Building the Kantorovich potential of three electrons on 8 sites of a face-centred cubic lattice

A finite lattice model has three electrons, at most one per site. With coordinates in units of 1/√2, the sites are A (1,0,0), B (2,1,0), C (1,2,0), D (2,0,1), E (1,1,1), F (1,0,2), G (0,1,2), H (2,1,2). The Coulomb pair energy 60/r is rounded to w = 60, 42, 35, 30 at squared distances r² = 1, 2, 3, 4. The mean occupations are ρ = A 0.3, B 0.2, C 0.3, D 0.2, E 0.4, F 0.4, G 0.9, H 0.3. A plan is a mixture of configurations (lists of occupied sites) with these means, and V is the least mean repulsion of any plan. No quantum state with these occupations has less.

The pair energies are
   B  C  D  E  F  G  H
A 60 42 60 60 42 35 35
B    60 60 60 35 30 42
C       35 60 30 35 35
D          60 60 35 60
E             60 60 60
F                60 60
G                   42

Given any potential u on the sites, call a configuration's repulsion minus its sum of u its net energy. If c is the lowest of the 56 net energies, averaging gives V ≥ c + Σ u_i ρ_i. Start from the Hartree potential Σ_{j≠i} w_ij ρ_j, rounded: u = A 119, B 126, C 110, D 138, E 156, F 137, G 95, H 127. The lowest is BEF, with c = 155 − 126 − 156 − 137 = −264, so V ≥ −264 + 362.3 = 98.3.

If every lowest configuration has at most k electrons in a set S, but ρ(S) > k, raising u on S by δ gains δ(ρ(S) − k), until a fuller configuration ties. Each step scans many sets for an S with a large gain. It lists the configurations that are lowest, then one that ties with them soonest and its present net energy. A site written twice counts double, and is raised by 2δ.
1. S = G has ρ = 0.9 but gets none from BEF. CDG has 1 there, at 105 − 110 − 138 − 95 = −238, so δ = 26. Now u = (119, 126, 110, 138, 156, 137, 121, 127), c = −264, V ≥ 121.7.
2. S = ACEFGH has ρ = 2.6 but gets 2 from BEF, CDG. AGH has 3 there, at 112 − 119 − 121 − 127 = −255, so δ = 9. Now u = (128, 126, 119, 138, 165, 146, 130, 136), c = −282, V ≥ 127.1.
3. S = FG has ρ = 1.3 but gets 1 from AGH, BEF, CDG. BFG has 2 there, at 125 − 126 − 146 − 130 = −277, so δ = 5. Now u = (128, 126, 119, 138, 165, 151, 135, 136), c = −287, V ≥ 128.6.
4. S = EG has ρ = 1.3 but gets 1 from AGH, BEF, BFG, CDG. DEG has 2 there, at 155 − 138 − 165 − 135 = −283, so δ = 4. Now u = (128, 126, 119, 138, 169, 151, 139, 136), c = −291, V ≥ 129.8.
5. S = ABCEG has ρ = 2.1 but gets 2 from AGH, BEF, BFG, CDG, DEG. BEG has 3 there, at 150 − 126 − 169 − 139 = −284, so δ = 7. Now u = (135, 133, 126, 138, 176, 151, 146, 136), c = −305, V ≥ 130.5.
6. S = ACEFG has ρ = 2.3 but gets 2 from AGH, BEF, BEG, BFG, CDG, DEG. CEF has 3 there, at 150 − 126 − 176 − 151 = −303, so δ = 2. Now u = (137, 133, 128, 138, 178, 153, 148, 136), c = −309, V ≥ 131.1.
7. S = CEFGGH has ρ = 3.2 but gets at most 3 from AGH, BEF, BEG, BFG, CDG, CEF, DEG. CFG has 4 there, at 125 − 128 − 153 − 148 = −304, so δ = 5. Now u = (137, 133, 133, 138, 183, 158, 158, 141), c = −324, V ≥ 132.1.

The lowest configurations can now be mixed into ρ, and such a plan attains the bound:
probability | configuration | repulsion | sum of u
0.3 | AGH | 35 + 35 + 42 = 112 | 436
0.2 | CFG | 30 + 35 + 60 = 125 | 449
0.2 | DEG | 60 + 35 + 60 = 155 | 479
0.1 | BEG | 60 + 30 + 60 = 150 | 474
0.1 | BFG | 35 + 30 + 60 = 125 | 449
0.1 | CEF | 60 + 30 + 60 = 150 | 474
Hence V = 0.3·112 + 0.2·125 + 0.2·155 + 0.1·150 + 0.1·125 + 0.1·150 = 132.1, which is 48.78 below the mean field, Σ_{i<j} w_ij ρ_i ρ_j = 180.88. Relative to that 48.78, the gap was 69% initially, 10% after step 2, 4.7% after step 4 and 2.1% after step 6.

An error in the potential leaves the bound valid, at this price:
change | a lowest configuration | change in c | change in Σ u_i ρ_i | loss
u_G + 5 | AGH | −5 | 4.5 | 0.5
u_G − 5 | CEF | 0 | −4.5 | 4.5
u_F + 5 | BFG | −5 | 2 | 3
u_F − 5 | AGH | 0 | −2 | 2
u_C + 5 | CDG | −5 | 1.5 | 3.5
u_C − 5 | AGH | 0 | −1.5 | 1.5
u_B + 5 | BEG | −5 | 1 | 4
u_B − 5 | AGH | 0 | −1 | 1